Rydberg blockade on a triangulated polyhedron with 20 vertices, at detuning Δ = −1

Among 20 atoms, the blockaded pairs are the path 1–2–…–20, 1–4, 1–7, 1–8, 1–12, 2–4, 2–12, 2–14, 3–5, 3–14, 3–15, 4–6, 4–7, 5–15, 5–20, 6–9, 6–20, 7–9, 8–10, 8–11, 8–12, 9–19, 9–20, 10–17, 10–19, 11–13, 11–17, 12–14, 13–16, 13–17, 14–16, 15–18, 15–20, 16–18, 17–19, 18–20. No such pair may be doubly excited. In units of half the Rabi frequency, H = −Σ σˣᵢ − Δk on the allowed configurations, where k counts excited atoms and Δ = −1. Bound the lowest energy E₀.

Bounds, including those on Hψ/ψ, ⟨k⟩ and the cliques' levels, are rounded outwards (lower ones down, upper ones up). Widths come from the printed bounds.

Keeping the blockade only inside the cliques {1,2,12}, {3,4,5}, {6,7,9}, {8,11}, {10,17,19}, {13,14,16}, {15,18,20} enlarges the space, which can only lower the energy. Each clique is then a superatom whose drive grows as √size, with lowest level −(−1 + √(1 + 4×3))/2 > −1.303 and −(−1 + √(1 + 4×2))/2 = −1, so E₀ ≥ −6×1.303 − 1 = −8.818.

Off-diagonal elements are ≤ 0, so E₀ ≥ min Hψ/ψ for any ψ > 0 (Barta). The N(k) configurations with k excitations leave at most F(k) atoms free to be excited. Take ψ = 0.42ᵏ. Then Hψ/ψ (last column) is lowest for an excited set that leaves the most free:
k | N | such a set | its free atoms | F | −k/0.42 + k − 0.42F ≥
0 | 1 | {} | {1…20} | 20 | −8.4
1 | 20 | {1} | {3,5,6,9,10,11,13…20} | 14 | −7.27
2 | 136 | {1,3} | {6,9,10,11,13,16…20} | 10 | −6.97
3 | 372 | {1,3,6} | {10,11,13,16,17,18,19} | 7 | −7.09
4 | 380 | {1,3,11,16} | {6,9,19,20} | 4 | −7.21
5 | 110 | {1,3,6,10,13} | {18} | 1 | −7.33
6 | 7 | {1,3,6,10,13,18} | {} | 0 | −8.29
So this ψ gives E₀ ≥ −8.40. From above, ψ = 0.35ᵏ weights the rows by N×0.1225ᵏ, mostly k = 0 (15.97%), k = 1 (39.12%), k = 2 (32.58%), k = 3 (10.92%) and k = 4 (1.37%). The unrounded weights give ⟨k⟩ ≥ 1.427, so E₀ ≤ −(−1 + 2/0.35)⟨k⟩ ≤ −6.72.

Now let ψ be any function of k. Barta gives E₀ ≥ −7.24 if every ratio r(k) = ψ(k+1)/ψ(k) has F(k)r(k) ≤ 7.24 + k − k/r(k−1). Rounding each down:
  r(0) = 7.24/20 → 0.362
  r(1) = (7.24 + 1 − 1/0.362)/14 → 0.391
  r(2) = (7.24 + 2 − 2/0.391)/10 → 0.412
  r(3) = (7.24 + 3 − 3/0.412)/7 → 0.422
  r(4) = (7.24 + 4 − 4/0.422)/4 → 0.44
  r(5) = (7.24 + 5 − 5/0.44)/1 → 0.876
and finally 7.24 + 6 − 6/0.876 ≈ 6.4 ≥ 0. This is a tridiagonal eigenproblem with squared off-diagonals (k+1)F(k) = 20, 28, 30, 28, 20, 6. Rayleigh's upper bound replaces F(k) by its mean (k+1)N(k+1)/N(k), giving 20, 2²×136/20 ≈ 27.2, 3²×372/136 ≈ 24.6, 4²×380/372 ≈ 16.3, 5²×110/380 ≈ 7.24, 6²×7/110 ≈ 2.29.

Or each excited atom brings its own factor:
atoms | neighbours | factor | true occupation ≈
1, 2, 3, 5, 6, 7, 10, 11, 13, 16, 18, 19 | 1: {2,4,7,8,12} | 0.42 | 0.08
4, 17 | 4: {1,2,3,5,6,7} | 0.33 | 0.05
8, 9, 12, 14, 15, 20 | 8: {1,7,9,10,11,12} | 0.42 | 0.06
Of the 1026 configurations, none is worse than the first of these three:
  {1,5,9,11,14,18} excited, none free: 6 − 6/0.42 ≥ −8.286
  {1,3,6,10,13,18} excited, none free: 6 − 6/0.42 ≥ −8.286
  none excited, all free: −18×0.42 − 2×0.33 ≥ −8.220
So E₀ ≥ −8.286, against −8.40 with one factor.

Barta's and Rayleigh's bounds, each optimized separately, with parameters counted after symmetry and widths relative to the 6.7608 that driving provably gains:
  ψ(k), from the two tridiagonal eigenvalues (6 parameters): [−7.2328, −6.7366], 7.3%
  a factor per excited atom (3 parameters): [−8.2387, −6.7459], 22%
  × a function of k (8 parameters): [−7.0502, −6.7519], 4.4%
  × a factor per free atom (11 parameters): [−6.8326, −6.7605], 1.1%
  × second-neighbour pair factors (17 parameters): [−6.8071, −6.7606], 0.69%
  eigenvector (all 1026 configurations): [−6.7609, −6.7608]

Elsewhere ψ(k) gives [−3.94, −3.85] at Δ = −4, [−9.39, −8.42] at Δ = 0, [−16.16, −14.00] at Δ = 2 and [−120.31, −120.11] at Δ = 20. For large Δ the ends approach −6Δ − 6/Δ and −6Δ − 2.29/Δ.